Free energy of the spin-½ Heisenberg antiferromagnet in a field on the bilayer kagome lattice at T = 6

The infinite bilayer kagome lattice has sites A to F in each cell (x,y). The bonds are A–B, A–C, A–C(−1,0), A–E, A–E(0,−1), B–D, B–D(−1,0), B–F, B–F(0,−1), C–D, C–E, C–E(1,−1), D–F, D–F(1,−1), E–F and their translates, where a bare letter means cell 0. Each site has Pauli matrices σ = (X, Y, Z), and H is the sum of σᵢ·σⱼ over bonds and −4 Zᵢ over sites. Bound f = −T ln tr e^(−H/T) per site.

Bounds are rounded outwards (lower ones down, upper ones up). Gaps and their scale Δ come from the printed numbers, and Δ is rounded up.

Cover the lattice with copies of a tile of N sites. The product of their Gibbs states gives Nf ≤ −T ln tr e^(−H_tile/T) + ⟨cut bonds⟩ (Gibbs–Bogoliubov). For a lower bound, put bonds related by H's symmetries in one class, and divide each coupling in the tile by the share of its class that the tiles keep. H is then the mean of that tiling's symmetric images, and as f is concave in H, Nf is at least the scaled tile's free energy.

The tile 1 = A, 2 = B, 3 = C, 4 = D, 5 = E, 6 = F has these levels, with Sᶻ = ΣZᵢ/2.
total spin 0: −5 − 2√13, −7 (×2), −3, −5 + 2√13
total spin 1: −4 − √17 (×2), −7, −1 − 2√5, −1 (×2), −4 + √17 (×2), −1 + 2√5
total spin 2: −1 (×2), 3 (×2), 5
total spin 3: 9
These are without the field, which adds −8 Sᶻ.
The trace is 2e^(17/6) + 2e^(2.69) + 2e^(5/2) + e^(2.25) + 2e^(13/6) + … ≈ 203.93, and the cut bonds add 0.9039, so f ≤ −5.1671. Scaling 1–3, 2–4, 1–5, 3–5, 2–6, 4–6 by 2 makes the trace 3e^(7/2) + e^(3.13) + e^(2.94) + 2e^(17/6) + 7e^(13/6) + … ≈ 308.25, so f ≥ −5.7310.

These are the bounds from the most compact tiles found, with times that leave out that search.
N | bonds kept | f ≥ | f ≤ | time
6 | 9 of 15 | −5.7310 | −5.1671 | 0.04 s
12 | 20 of 30 | −5.6582 | −5.2092 | 4 s

Now order the sites by y, then x, then letter. Give each a shield, a few earlier sites, and let h be its bonds to earlier sites plus its field. By strong subadditivity, f is at least the mean over sites of ⟨h⟩ − T[S(site and shield) − S(shield)]. Each term alone is at least −T ln λmax(R), where R is e^(−h/T) traced over the site.
A has the earlier neighbours C(−1,0), E(0,−1), and R has eigenvalues 2.229, 2.461, 2.733, 3.275. Its shield then grows by E(1,−1), D(−1,0).
B has the earlier neighbours A, D(−1,0), F(0,−1), and R has eigenvalues 2.212, 2.311 (×2), 2.714, 2.822 (×2), 3.254, 3.834. Its shield then grows by F(1,−1).
C has the earlier neighbours A, E(1,−1), and R has eigenvalues 2.229, 2.461, 2.733, 3.275. Its shield then grows by B, F(1,−1).
D has the earlier neighbours C, B, F(1,−1), and R has eigenvalues 2.212, 2.311 (×2), 2.714, 2.822 (×2), 3.254, 3.834. Its shield then grows by F(2,−1).
E has the earlier neighbours C, A, and R has eigenvalues 2.229, 2.461, 2.733, 3.275. Its shield then grows by D, B.
F has the earlier neighbours E, D, B, and R has eigenvalues 2.212, 2.311 (×2), 2.714, 2.822 (×2), 3.254, 3.834. Its shield then grows by F(−1,0).
So −ln(3.275 × 3.834 × 3.275 × 3.834 × 3.275 × 3.834) gives f ≥ −7.60. The Markov entropy decomposition instead minimizes that mean over density matrices that agree wherever their images under H's symmetries overlap, with shields grown to k sites. Its gap to the best tiling's f ≤ −5.2092 is given relative to Δ = 1.25, the most that the best lower bound lets f lie below −T ln 2.
k | unknown averages | f ≥ | gap/Δ | time
2 | 40 | −5.5010 | 23% | 0.4 s
3 | 88 | −5.4190 | 17% | 0.4 s
4 | 468 | −5.4040 | 16% | 2 s

These are some uncertified averages in the density matrices that attain those bounds, with a dash where none of them holds the sites.
average | k = 2 | k = 3 | k = 4
⟨XX⟩ on A, B | −0.215 | −0.187 | −0.173
⟨ZZ⟩ on A, B | −0.095 | −0.065 | −0.053
⟨XX⟩ on A, C | −0.154 | −0.143 | −0.138
⟨ZZ⟩ on A, C | −0.049 | −0.035 | −0.029
⟨Z⟩ on A | 0.303 | 0.309 | 0.310
⟨ZZ⟩ on A, E(1,−1) | 0.385 | 0.178 | 0.121
⟨ZZ⟩ on C(−1,0), E(1,−1) | – | −0.122 | 0.071
⟨ZZ⟩ on E(0,−1), E(1,−1) | – | −0.122 | 0.085
⟨ZZ⟩ on A, D(−1,0) | 0.265 | 0.159 | 0.130

With translations as the only lattice symmetry, k = 3 gives −5.4793. For comparison, the high-temperature series −T ln 2 − (47/4)T⁻¹ + (79/2)T⁻² − (2137/24)T⁻³ is no bound. It is set beside the bounds on f here.
T | k = 3 ≥ | tiles ≤ | series
24 | −17.065 | −17.011 | −17.063
12 | −9.081 | −8.975 | −9.074
6 | −5.419 | −5.209 | −5.432
3 | −3.984 | −3.587 | −4.905
3/2 | −3.622 | −2.971 | −17.700